Handy–Bessis bounds for the asymmetric double well x⁴ + 3x³ − 2x²

A particle on the whole line has H = p² + V, with V = x⁴ + 3x³ − 2x² and ħ = 2m = 1. V has a local minimum of −20.6 at x ≈ −2.63; a local minimum of −0.103 at x ≈ 0.380; a local maximum of 0 at x = 0. Bound the lowest level, E₀.

Bounds, including derived ones, are rounded outwards (lower ones down, upper ones up). Widths come from the printed numbers.

The lowest state has no node, so μₜ = ∫xᵗψ dx are the moments of a positive measure. For a test function h, (H − E)h = R with
  R = −h″ + (x⁴ + 3x³ − 2x² − E)h.
At E = E₀, ∫Rψ dx = 0. Taking h = xᵗ gives
  μₜ₊₄ + 3μₜ₊₃ − 2μₜ₊₂ − Eμₜ − t(t − 1)μₜ₋₂ = 0
With μ₀ = 1, in terms of E, μ₁, μ₂ and μ₃,
  μ₄ = E + 2μ₂ − 3μ₃
  μ₅ = −3E + Eμ₁ − 6μ₂ + 11μ₃
  μ₆ = 2 + 11E − 3Eμ₁ + 22μ₂ + Eμ₂ − 39μ₃
  μ₇ = −6 − 39E + 6μ₁ + 11Eμ₁ − 78μ₂ − 3Eμ₂ + 139μ₃ + Eμ₃

Their Hankel matrix must be positive. For instance,
  μ₂μ₄ − μ₃² = Eμ₂ + 2μ₂² − 3μ₂μ₃ − μ₃² ≥ 0
  μ₄μ₆ − μ₅² = 2E + 2E² + 3E²μ₁ + 4μ₂ + 8Eμ₂ + E²μ₂ − 6μ₃ − 6Eμ₃ − E²μ₁² + 6Eμ₁μ₂ − 13Eμ₁μ₃ + 8μ₂² + 2Eμ₂² − 12μ₂μ₃ − 3Eμ₂μ₃ − 4μ₃² ≥ 0
Where that fails, some h has R > 0, which the integral above forbids at E₀. At E = −19,
  h = x⁴ + 10x³ + 35x² + 50x + 26.3
  h″ = 12x² + 60x + 70
  R = x⁸ + 13x⁷ + 63x⁶ + 135x⁵ + 125.3x⁴ + 168.9x³ + 600.4x² + 890x + 429.7
R is positive, with minimum 0.35 at x ≈ −2.66. As h > 0 too, the local energy E + R/h exceeds E, and E₀ > −19 (Barta).
At E = −15,
  h = x⁸ + 10x⁷ + 24x⁶ − 40x⁵ − 140x⁴ + 350x³ + 1460x² + 1670x + 682
  h″ = 56x⁶ + 420x⁵ + 720x⁴ − 800x³ − 1680x² + 2100x + 2920
  R = x¹² + 13x¹¹ + 52x¹⁰ + 12x⁹ − 293x⁸ + 160x⁷ + 3094x⁶ + 4330x⁵ − 48x⁴ + 4756x³ + 22216x² + 22950x + 7310
R is positive, with minimum 1.9 at x ≈ −2.01. Here h changes sign at x ≈ −3.40 and −1.54. Kept only where h < 0, so that hR < 0, the test function is a trial state of energy below E, so E₀ < −15.
The table has the best bounds found as more moments are used, each with an exactly checked h. Diagonalization guides the search for E. The interval's width is relative to the first excitation energy, E₁ − E₀ ≈ 7.20.

moments up to | matrix size | E₀ | width | seconds
x⁴ | 3 | ≥ −20.6 | — | 0.02
x⁶ | 4 | ≥ −20.6 | — | 0.02
x⁸ | 5 | ≥ −18.3 | — | 0.02
x¹⁰ | 6 | [−18.1, −13.7] | 0.61 | 0.03
x¹² | 7 | [−17.5, −15.6] | 0.26 | 0.03
x¹⁴ | 8 | [−16.97, −15.9] | 0.15 | 0.04
x¹⁶ | 9 | [−16.97, −16.54] | 0.060 | 0.04
x²⁰ | 11 | [−16.739, −16.63] | 0.015 | 0.06
x²⁴ | 13 | [−16.706, −16.685] | 0.0029 | 0.08
x²⁸ | 15 | [−16.7015, −16.6974] | 5.7×10⁻⁴ | 0.09
x³² | 17 | [−16.6995, −16.69870] | 1.1×10⁻⁴ | 0.1
x⁴⁰ | 21 | [−16.698959, −16.698935] | 3.3×10⁻⁶ | 0.3

Any positive factor may multiply both the measure and the test function, which changes the recursion. With moments up to x¹⁶, and factors scaled to the diagonalized state's size:

factor | E₀ | width
exp(−0.016x²) | [−16.95, −16.54] | 0.057
exp(−0.04x²) | [−16.93, −16.52] | 0.057
exp(−0.1x²) | [−16.85, −16.47] | 0.053

With the factor exp(−0.1x²),
  R = −h″ + 0.4xh′ + (x⁴ + 3x³ − 2.04x² + 0.2 − E)h
  μₜ₊₄ + 3μₜ₊₃ − 2.04μₜ₊₂ + [0.2(2t + 1) − E]μₜ − t(t − 1)μₜ₋₂ = 0
At E = −18,
  h = x⁶ + 10x⁵ + 36x⁴ + 60x³ + 60x² + 48x + 25.2
  h′ = 6x⁵ + 50x⁴ + 144x³ + 180x² + 120x + 48
  h″ = 30x⁴ + 200x³ + 432x² + 360x + 120
  R = x¹⁰ + 13x⁹ + 63.96x⁸ + 147.6x⁷ + 187.16x⁶ + 307.6x⁵ + 729.6x⁴ + 941.68x³ + 656.592x² + 532.8x + 338.64
R is positive, with minimum 0.62 at x ≈ −2.64. Also h > 0, so E₀ > −18.
At E = −16,
  h = x⁸ + 16x⁷ + 106x⁶ + 379x⁵ + 805x⁴ + 1061x³ + 878x² + 444.3x + 115.1
  h′ = 8x⁷ + 112x⁶ + 636x⁵ + 1895x⁴ + 3220x³ + 3183x² + 1756x + 444.3
  h″ = 56x⁶ + 672x⁵ + 3180x⁴ + 7580x³ + 9660x² + 6366x + 1756
  R = x¹² + 19x¹¹ + 151.96x¹⁰ + 664.36x⁹ + 1745.16x⁸ + 3006.84x⁷ + 4334.4x⁶ + 7139.66x⁵ + 10805.88x⁴ + 10320.328x³ + 5031.196x² + 1009.38x + 108.62
R is positive, with minimum 0.38 at x ≈ −3.05. Here h changes sign at x ≈ −3.52 and −1.53, so E₀ < −16.

moments up to | E₀ with this factor | width | seconds
x⁴ | ≥ −20.7 | — | 0.009
x⁶ | [−20.2, 2.6] | 3.2 | 0.02
x⁸ | [−18.7, −3.0] | 2.2 | 0.02
x¹⁰ | [−17.6, −11.9] | 0.79 | 0.02
x¹² | [−17.6, −16.1] | 0.21 | 0.02
x¹⁴ | [−16.97, −16.1] | 0.12 | 0.03
x¹⁶ | [−16.85, −16.47] | 0.053 | 0.05
x²⁰ | [−16.724, −16.64] | 0.012 | 0.07
x²⁴ | [−16.709, −16.693] | 0.0022 | 0.08
x²⁸ | [−16.7007, −16.6979] | 3.9×10⁻⁴ | 0.1
x³² | [−16.69910, −16.69862] | 6.7×10⁻⁵ | 0.1
x⁴⁰ | [−16.698960, −16.6989473] | 1.8×10⁻⁶ | 0.3

Together, these bounds put E₀ in [−16.698959, −16.6989473]. E₀ is concave in the coefficient of x⁴ in V, with slope ⟨x⁴⟩. The same method gives E₀ ≥ −17.027546 at 0.993 and E₀ ≥ −16.378475 at 1.007. The chords to E₀ ≤ −16.6989473 at 1 put ⟨x⁴⟩ in [45.7, 47.0], and diagonalization gives 46.4.

Let E* be the lowest level for V = x⁴ + 3x³ − x². With test functions exp(−0.1x²) h,
  R = −h″ + 0.4xh′ + (x⁴ + 3x³ − 1.04x² + 0.2 − E)h
  μₜ₊₄ + 3μₜ₊₃ − 1.04μₜ₊₂ + [0.2(2t + 1) − E]μₜ − t(t − 1)μₜ₋₂ = 0
  μ₄ = −0.2 + E + 1.04μ₂ − 3μ₃
  μ₅ = 0.6 − 3E − 0.6μ₁ + Eμ₁ − 3.12μ₂ + 10.04μ₃
  μ₆ = (−5 + 6275E + 1125μ₁ − 1875Eμ₁ + 5901μ₂ + 625Eμ₂ − 20775μ₃)/625
At E = −13,
  h = x⁴ + 10x³ + 34x² + 44x + 21.5
  h′ = 4x³ + 30x² + 68x + 44
  h″ = 12x² + 60x + 68
  R = x⁸ + 13x⁷ + 62.96x⁶ + 135.6x⁵ + 132.94x⁴ + 162.74x³ + 441.64x² + 538.4x + 215.8
R is positive, with minimum 0.42 at x ≈ −2.50. Also h > 0, so E* > −13.
Moments up to x⁴⁰ put E* in [−10.619973, −10.6199631], and E* − E₀ in [6.0789743, 6.0789959].